Sum-rule bounds on the Van Vleck susceptibility of HNSi

HNSi is linear, in the order H–N–Si along z. It has N–H = 1.01 Å and N–Si = 1.56 Å. Ĥ is the Coulomb Hamiltonian of 8 electrons (14 more are frozen) in 8 orbitals: 6σ² 7σ² 2π⁴ of Hartree–Fock (RHF) in aug-cc-pVDZ, and the 4 virtual combinations spanning their coupled response to a magnetic field along x. Its rounded integrals define a finite-basis problem, not the continuum one. Energies are in Eh, with totals counted from E(RHF) = −343.942 Eh. The Fock levels are 6σ −0.704 (55% on N), 7σ −0.423 (88% on Si), 2π −0.401 (77% on N), v₁ 0.077, v₂ 0.737, v₃ 0.782 and v₄ 0.853. Percentages are uncertified weights of orbitals on atoms and, below, of vectors in excitations i → a of the RHF determinant (only the largest are listed).

ψ is the lowest of 480 ¹A₁ states (in C₂v). An excited state n, at ω above it, has strength s = |⟨n|L_x|ψ⟩|², with the electrons' angular momentum taken about the centre of nuclear charge. Bound ξ_xx = ½Σs/ω in atomic units, from the sums m_k = Σsωᵏ, which are expectation values in ψ, and a sharp floor under ω. Bounds are rounded outwards. Widths are taken from the printed bounds; other table entries, intermediate steps and diagnostics use unrounded values.

L_x takes ψ into 444 excited ¹B₂ states, as 35% 6σ → v₂, 21% 2π → v₃ and 16% 2π → v₄. The lowest (93% 7σ → v₁) has ω ≥ Δ = 0.280. Both ψ and Δ come from an untimed diagonalization, and are then verified. The sums are m₀ = 10.8640, m₁ = 9.99758, m₂ = 10.5790 and m₃ = 11.7827. Putting every ω at Δ gives Unsöld's ξ_xx ≤ ½m₀/Δ = 5.4320/0.280 < 19.5. The mean is a₁ = m₁/m₀ = 0.92025, so by convexity ξ_xx ≥ 5.4320/0.92025 ≈ 5.90. With the variance b₁² = m₂/m₀ − a₁² ≈ 0.12691, the worst case is a 2×2 matrix with elements a₁, b₁ and a* that has one level at Δ. That needs a* = 0.280 + 0.12691/(0.92025 − 0.280) ≈ 0.4782, so ξ_xx ≤ 5.4320/(0.92025 − 0.12691/0.4782) ≈ 8.30. From m₃ the true element is a₂ ≈ 0.5647, and 5.4320/(0.92025 − 0.12691/0.5647) ≈ 7.81 is a lower bound again. In general the sums through m_2k fix k Lanczos steps, and ξ_xx = ½m₀/(a₁ − b₁²/(a₂ − b₂²/…)). As the derivatives of 1/ω alternate in sign, this is too low when cut off after a_k (Gauss), and too high when closed by the a* that puts a pole at Δ (Radau):
k | a_k | b_k | a* | ξ_xx ≥ | ≤ | width/middle
1 | 0.9202 | 0.3562 | 0.4782 | 5.90 | 8.30 | 34%
2 | 0.5647 | 0.2769 | 1.166 | 7.81 | 8.16 | 4.4%
3 | 1.689 | 0.7501 | 1.356 | 8.036 | 8.124 | 1.1%
4 | 2.119 | 0.8899 | 1.318 | 8.085 | 8.111 | 0.32%
5 | 2.040 | 0.7900 | 1.144 | 8.0992 | 8.1066 | 0.091%
6 | 1.739 | 1.018 | 2.021 | 8.1033 | 8.1059 | 0.032%
7 | 2.775 | 1.201 | 2.190 | 8.10487 | 8.10563 | 0.0094%

The 7 steps take 2 ms. At k = 2, Gauss puts the rounded strengths 3.01 at 0.344 and 7.86 at 1.141, and Radau 2.39 at 0.280, 6.68 at 1.038 and 1.80 at 1.333. The uncertified spectrum's main lines are 2.20 at 0.280 (93% 7σ → v₁), 3.24 at 1.075 (45% 7σ 2π → v₁ v₂) and 2.37 at 1.200 (47% 6σ → v₂). Radau's pole at Δ gives 52% of its bound, and the real level 49% of ξ_xx. The upper side has 15% of the unrounded slack.

For comparison, coupled Hartree–Fock with all electrons and all of aug-cc-pVDZ gives ξ_xx = 9.60 (uncertified).